Critical couplings of the finite-range well r² in two dimensions, from Birman–Schwinger traces

In the continuum in two dimensions, H = −∇² − g v(r) (ħ = 1, mass ½), with v(r) = r² for r < 1 and v = 0 beyond. Bound states with |m| = 1 appear at couplings g₁ < g₂ < …. Bound the first two from the sums Tₙ = Σⱼ gⱼ⁻ⁿ, then repeat for |m| = 2 and for |m| = 3.

Bounds are rounded outwards (lower ones down, upper ones up). Percentages come from the printed numbers.

At zero energy the radial function is r f, with f″ + 3f′/r = −g v f and f(0) = 1. It joins 1/r at r = 1 when the Jost function D(g) = f(1) + f′(1)/2 vanishes. In f = Σ(−g)ⁿfₙ, with f₀ = 1, the step from v fₙ to fₙ₊₁ turns r^p into r^(p+2)/((p + 2)(p + 4)). With D = Σ(−g)ⁿdₙ, so that dₙ₊₁ = ∫₀¹ r v fₙ dr/2:

v f₀ = r²
f₁ = r⁴/24
d₁ = 1/8 = 0.125
v f₁ = r⁶/24
f₂ = r⁸/1920
d₂ = 1/384 ≈ 0.002604167
v f₂ = r¹⁰/1920
f₃ = r¹²/322560
d₃ = 1/46080 ≈ 0.00002170139
v f₃ = r¹⁴/322560
f₄ = r¹⁶/92897280
d₄ = 1/10321920 ≈ 9.688120×10⁻⁸

Decimals are shown rounded, and later steps use unrounded values. D is the determinant Π(1 − g/gⱼ) of a positive kernel, so T₁ = d₁, T₂ = d₁T₁ − 2d₂, and so on by Newton's identities:

T₂ = 1/64 − 1/192 = 1/96 ≈ 0.010416667
T₃ = 1/768 − 1/3072 + 1/15360 = 1/960 ≈ 0.0010416667
T₄ = 1/7680 − 1/36864 + 1/368640 − 1/2580480 = 17/161280 ≈ 0.00010540675

Positivity means Tₙ^(−1/n) < g₁ < Tₙ₋₁/Tₙ. By Bonferroni's inequalities, the first zero of D cut off at order n is a lower bound for odd n and an upper one for even n. A validated node count gives 9.869604 < g₁ < 9.869605, and brackets give each printed bound's relative error, from the middle of that interval.

n | Tₙ^(−1/n) | Tₙ₋₁/Tₙ | zero at order n
1 | 8.00 (19%) | none | 8.00 (19%)
2 | 9.797 (0.74%) | 12.00 (22%) | 10.15 (2.8%)
3 | 9.8648 (0.049%) | 10.00 (1.3%) | 9.858 (0.12%)
4 | 9.86922 (0.0039%) | 9.883 (0.14%) | 9.86992 (0.0032%)

Four traces also define a 2×2 Ritz problem, (T₁ − gT₂)(T₃ − gT₄) = (T₂ − gT₃)², or g² − 180g + 1680 = 0. Its roots G₁ ≈ 9.8751 and G₂ ≈ 170.12 give g₁ ≤ 9.8751, 2.4 times closer than T₃/T₄, and g₂ ≤ 170.2. Taking G₂⁻⁴ ≈ 1.19×10⁻⁹ out of T₄ raises that trace's bound from 9.869221 to g₁ ≥ 9.869249, which removes 7.3% of its error. Taking G₁⁻² ≈ 0.0102546 out of T₂ gives g₂ ≥ 78.5, which is 12% below the node count's g₂ ≈ 88.826.

For |m| = 2, the divisor is (p + 2)(p + 6) and D = f(1) + f′(1)/4:
v f₀ = r²
f₁ = r⁴/32
d₁ = 1/16 = 0.0625
v f₁ = r⁶/32
f₂ = r⁸/3072
d₂ = 1/1024 = 0.0009765625
v f₂ = r¹⁰/3072
f₃ = r¹²/589824
d₃ = 1/147456 ≈ 6.781684×10⁻⁶
d₄ = 1/37748736
T₂ = 1/256 − 1/512 = 1/512 = 0.001953125
T₃ = 1/8192 − 1/16384 + 1/49152 = 1/12288 ≈ 0.00008138021
T₄ = 1/196608 − 1/524288 + 1/2359296 − 1/9437184 = 11/3145728 ≈ 3.496806×10⁻⁶
Then g² − 288g + 6144 = 0, so 23.1253 ≤ g₁ ≤ 23.203 and, from T₂, 102 ≤ g₂ ≤ 265.

For |m| = 3, the divisor is (p + 2)(p + 8) and D = f(1) + f′(1)/6:
v f₀ = r²
f₁ = r⁴/40
d₁ = 1/24 ≈ 0.04166667
v f₁ = r⁶/40
f₂ = r⁸/4480
d₂ = 1/1920 ≈ 0.0005208333
v f₂ = r¹⁰/4480
f₃ = r¹²/967680
d₃ = 1/322560 ≈ 3.100198×10⁻⁶
d₄ = 1/92897280
T₂ = 1/576 − 1/960 = 1/1440 ≈ 0.0006944444
T₃ = 1/34560 − 1/46080 + 1/107520 = 1/60480 ≈ 0.00001653439
T₄ = 1/1451520 − 1/2764800 + 1/7741440 − 1/23224320 = 1/2419200 ≈ 4.133598×10⁻⁷
Then g² − 420g + 15120 = 0, so 39.439 ≤ g₁ ≤ 39.77 and, from T₂, 126 ≤ g₂ ≤ 381.

In these two cases node counts give g₁ ≈ 23.1327 and 39.478, and g₂ ≈ 121.89 and 157.91, so g₂/g₁ goes from 9.00 to 5.27 and 4.00. Bargmann's 1/T₁ now falls short of g₁ by 31% and 39%, and T₂^(−1/2) by 2.2% and 3.9%. Since 39.77 < 78.5, the first |m| = 3 level binds before the second |m| = 1 level.